Choosing moments to bound the energy of a C₁₂H₁₂ hydrocarbon with one hexagon in the Hubbard model

The molecule is C₁₂H₁₂, with the SMILES C=CC=CC1=CC=CC(=C)C1=C. Its 12 carbons, numbered in that order, have one π orbital each, and the 12 bonds are 1–2–…–10, 11–12, 5–11 and 9–11. The Hamiltonian is H = −t Σ hᵢⱼ + U Σ nᵢ↑nᵢ↓, where hᵢⱼ = Σσ (c†ᵢσ cⱼσ + h.c.) hops along a bond. Here t = 1 and U = 3, so energies are in units of t.

E₀ is the lowest energy of this finite lattice model with 12 π electrons. Which of 10 families of constraints raise a lower bound on it most cheaply?

Bounds are rounded outwards (lower ones down, upper ones up). Unless stated otherwise, gaps and percentages come from the printed numbers.

The Hückel levels are ±2.293, ±1.713, ±1.315, ±1.267, ±0.646 and ±0.237, so 12 free electrons close a shell below a gap of 0.474, at a total of −14.94. With the interaction, the best determinant found, which breaks spin symmetry with |n↑ − n↓| up to 0.81, gives E₀ ≤ −7.020, and a Lanczos vector of spin 0 over 853,776 determinants gives E₀ ≤ −8.200. Their difference, 1.180, serves as the correlation energy.

A ground state makes the matrix ⟨A†B⟩ positive semidefinite for A, B in any list of operators, and has ⟨A†(Σnᵢ − 12)⟩ = 0, so the least ⟨H⟩ under these conditions is a lower bound. The first list has 1, cᵢσ, nᵢ, nᵢ↑nᵢ↓, cᵢ↑cᵢ↓, the spins Sᵢ and their adjoints. Averaging over spin rotations and particle–hole conjugation leaves 312 unknown moments, and the bound is −14.942, which up to rounding is no better than dropping the interaction. No state has the optimal moments found. They make atom 2 empty, single and double with probabilities p₀ = 0.000, p₁ = 1.000 and p₂ = 0.000, for which Cauchy–Schwarz limits √(⟨h₁₂⟩² + ⟨h₂₃⟩²) to √(8p₁)(√p₀ + √p₂) = 0.00, yet they have √(1.729² + 0.981²) = 1.99.

At atom 5 the equations of motion are
  [c₅↑, H] = −c₄↑ − c₆↑ − c₁₁↑ + 3n₅↓c₅↑,
  [n₅↓c₅↑, H] = 3n₅↓c₅↑ − (n₅↓c₄↑ − S⁻₅c₄↓ + c†₄↓c₅↑c₅↓) − (n₅↓c₆↑ − S⁻₅c₆↓ + c†₆↓c₅↑c₅↓) − (n₅↓c₁₁↑ − S⁻₅c₁₁↓ + c†₁₁↓c₅↑c₅↓).
They suggest some of these 10 candidates, each taken together with adjoints, spin-rotated images and i ↔ j:
- Hubbard operators: nᵢ↓cᵢ↑ on the 12 atoms
- bond hops: c†ᵢσ cⱼσ′ on the 12 bonds
- spin-dressed electrons: Sᶻᵢcⱼ↑ + S⁻ᵢcⱼ↓ on the 12 bonds
- charge-dressed electrons: nᵢcⱼ↑ on the 12 bonds
- electron triples: cᵢ↑cᵢ↓cⱼ↑ on the 12 bonds
- spin twists: Sᵢ×Sⱼ on the 12 bonds
- distant hops: c†ᵢσ cₖσ′ on the 15 pairs i, k two bonds apart
- distant pairs: cᵢσ cₖσ′ on the 15 pairs i, k two bonds apart
- two-site density matrices: ρ ⪰ 0 on the 12 bonds
- three-site density matrices: ρ ⪰ 0 on the 15 connected triples

Each round tries every candidate left. The table gives the share of the remaining gap that it closes, and in brackets the moments that it adds. Of those that close at least 2% and a third of the round's largest share, the best per added moment is kept. A row ends when its family is kept. We stop after six rounds. Figures for sets whose bounds aren't printed use unrounded values.

candidate | round 1 | round 2 | round 3 | round 4 | round 5 | round 6
Hubbard operators | 87% (96) | 79% (84)
bond hops | 83% (369) | 75% (369) | 6% (369) | 15% (354) | 8% (456) | 3% (396)
spin-dressed electrons | 0% (249) | 43% (237) | 54% (357)
charge-dressed electrons | 61% (249) | 40% (237) | 18% (357) | 7% (561) | 7% (561) | 12% (486)
electron triples | 0% (159) | 8% (147) | 0% (147) | 0% (147) | 0% (147) | 1% (102)
spin twists | 0% (66) | 19% (66) | 0% (66) | 13% (66)
distant hops | 0% (686) | 10% (686) | 0% (656) | 13% (605) | 4% (605) | 0% (590)
distant pairs | 0% (390) | 6% (390) | 0% (360) | 11% (360) | 0.4% (360) | 0% (345)
two-site density matrices | 36% (12)
three-site density matrices | 73% (552) | 58% (540) | 21% (510) | 26% (435) | 15% (420)

round | added | moments | largest block | seconds for the kept set | E₀ ≥ | gap/correlation energy
1 | two-site density matrices | 324 | 13 | 0.2 | −12.489 | 363%
2 | Hubbard operators | 408 | 24 | 0.2 | −9.090 | 75%
3 | spin-dressed electrons | 765 | 48 | 0.7 | −8.606 | 34%
4 | spin twists | 831 | 48 | 1.1 | −8.554 | 30%
5 | three-site density matrices | 1251 | 48 | 3.5 | −8.500 | 25%
6 | charge-dressed electrons | 1737 | 72 | 5.8 | −8.463 | 22%

The spin-dressed electrons work together with the two-site density matrices: they raise the bound by under 0.001 in round 1, but by 1.828 in round 2. Once the Hubbard operators are in, the gain from bond hops falls from 3.196 to 0.056. Leaving one family out of the final set multiplies its gap by 1.00 (two-site density matrices), 2.3 (Hubbard operators), 2.2 (spin-dressed electrons), 1.00 (spin twists), 1.25 (three-site density matrices) and 1.14 (charge-dressed electrons).

Here are some uncertified moments of the optima found, beside the trial state's. Spin correlations are left out where the energy needn't fix them yet.

moment | round 1 | round 2 | round 6 | trial state
⟨n₁↑n₁↓⟩ | 0.069 | 0.078 | 0.096 | 0.100
⟨n₂↑n₂↓⟩ | 0.069 | 0.123 | 0.130 | 0.130
⟨n₃↑n₃↓⟩ | 0.067 | 0.109 | 0.127 | 0.131
⟨n₄↑n₄↓⟩ | 0.059 | 0.108 | 0.126 | 0.132
⟨n₅↑n₅↓⟩ | 0.045 | 0.129 | 0.149 | 0.155
⟨n₆↑n₆↓⟩ | 0.061 | 0.108 | 0.129 | 0.138
⟨n₇↑n₇↓⟩ | 0.061 | 0.119 | 0.133 | 0.139
⟨h₁₂⟩ | 1.375 | 1.352 | 1.381 | 1.445
⟨h₂₃⟩ | 1.364 | 1.018 | 0.908 | 0.820
⟨h₃₄⟩ | 1.281 | 1.185 | 1.281 | 1.340
⟨h₄₅⟩ | 1.136 | 0.972 | 0.911 | 0.810
⟨h₅₆⟩ | 1.134 | 1.035 | 1.118 | 1.188
⟨h₅,₁₁⟩ | 1.031 | 0.858 | 0.835 | 0.796
⟨h₆₇⟩ | 1.311 | 1.139 | 1.081 | 1.000
⟨S₁·S₂⟩ | – | – | −0.455 | −0.487
⟨S₂·S₃⟩ | – | – | −0.203 | −0.159
⟨S₃·S₄⟩ | – | – | −0.383 | −0.405
⟨S₄·S₅⟩ | – | – | −0.197 | −0.144
⟨S₅·S₆⟩ | – | – | −0.284 | −0.304
⟨S₅·S₁₁⟩ | – | – | −0.150 | −0.131

With the multipliers checked in interval arithmetic, the families kept give −8.463 ≤ E₀ ≤ −8.200. For other values of U, here is the bracket with the first list and Hubbard operators, and the share of it that one more family closes.

U | 1 | 2 | 4 | 8 | 16
E₀ ≤ | −12.199 | −9.964 | −6.843 | −3.910 | −2.036
E₀ ≥ | −12.410 | −10.541 | −7.939 | −5.106 | −2.855
bond hops | 0% | 2% | 3% | 2% | 1%
spin-dressed electrons | 53% | 55% | 54% | 55% | 58%
charge-dressed electrons | 19% | 18% | 19% | 20% | 17%
electron triples | 0% | 0% | 0% | 0% | 0%
spin twists | 0% | 0% | 0% | 0% | 0%
distant hops | 0% | 0% | 0% | 0% | 0%
distant pairs | 0% | 0% | 0% | 0% | 0%
two-site density matrices | 0% | 0% | 0% | 0% | 0%
three-site density matrices | 9% | 16% | 24% | 35% | 44%